An electron in an island with two mirror planes and 7 facets

In nm, the crystal is cut out by z ≥ 0, x ≤ 4, y ≤ 5 and y + z ≤ 6, with their images under sign changes of x and y. Bound the lowest eigenvalue λ of the continuum −∇² with hard walls, and the confinement energy 38.1λ/m meV for an effective mass of m = 0.067 electron masses.

Bounds are rounded outwards (lower ones down, upper ones up). Gaps, percentages and energies in meV come from the printed bounds.

facet | copies | corners | area | distance from (0, 0, 5/2) | copies×area/distance
z = 0 | 1 | (−4, −5, 0), (4, −5, 0), (4, 5, 0), (−4, 5, 0) | 80 | 5/2 | 32
x = 4 | 2 | (4, −5, 1), (4, −5, 0), (4, 5, 0), (4, 5, 1), (4, 0, 6) | 35 | 4 | 35/2
y = 5 | 2 | (−4, 5, 0), (−4, 5, 1), (4, 5, 1), (4, 5, 0) | 8 | 5 | 16/5
y + z = 6 | 2 | (−4, 5, 1), (−4, 0, 6), (4, 0, 6), (4, 5, 1) | 40√2 | 7√2/4 | 320/7

The volume is 200/3 + 280/3 + 80/3 + 280/3 = 280, and a ball of that volume has a lower level (Faber–Krahn), so λ ≥ 0.5992. A trial state that is constant on scaled copies of the surface gives λ ≤ π²Σ(area/distance)/(3×volume) ≈ π²×98.414/(3×280.00), at most 1.157.

The section at height z has the area S = 80 for 0 ≤ z ≤ 1 and 96 − 16z for 1 ≤ z ≤ 6. By Faber–Krahn in the plane it costs at least V = (2.4048255…)²π/S, so the lowest level of −f″ + Vf is a lower bound. With each slab's least V, integrate −f″ + Vf = 0.657f downwards from f(6) = 0:

down to z | largest S | V ≥ | −f′/f
5.6 | 6.400 | 2.83 | 2.78
5.2 | 12.80 | 1.41 | 1.48
4.8 | 19.20 | 0.946 | 1.01
4.4 | 25.60 | 0.709 | 0.734
4 | 32.00 | 0.567 | 0.539
3.6 | 38.40 | 0.473 | 0.381
3.2 | 44.80 | 0.405 | 0.242
2.8 | 51.20 | 0.354 | 0.108
2.4 | 57.60 | 0.315 | −0.030
2 | 64.00 | 0.283 | −0.185
1.6 | 70.40 | 0.258 | −0.376
1.2 | 76.80 | 0.236 | −0.649
0.8 | 80.00 | 0.227 | −1.12
0.4 | 80.00 | 0.227 | −2.40
0 | 80.00 | 0.227 | −167

With no node, λ ≥ 0.657. Among states even under x → −x and y → −y, Liu's Crouzeix–Raviart bound (10386 faces) puts the first two levels above 0.759 and 1.55. Given the second, Lehmann–Goerisch turns each Ritz upper bound into a lower one, here with polynomials on 67 tetrahedra:

degree | functions | lower | upper | gap/upper | time
2 | 83 | 0.811 | 0.867 | 6.5% | 20 ms
3 | 286 | 0.83917 | 0.84002 | 0.10% | 40 ms
4 | 686 | 0.839589 | 0.839650 | 0.0073% | 90 ms
6 | 2345 | 0.83962113 | 0.83962139 | 3.1×10⁻⁵% | 0.5 s

With 0.83962113 ≤ λ ≤ 0.83962139, the energy is 477.456 to 477.457 meV, of which Faber–Krahn proves 71% and the slices 78%. The lowest level that is odd under x → −x lies in [1.30204, 1.30236], by the same method, so it is 262.95 to 263.14 meV higher. The lowest level that is odd under y → −y lies in [1.52461, 1.52550], by the same method, so it is 389.52 to 390.03 meV higher.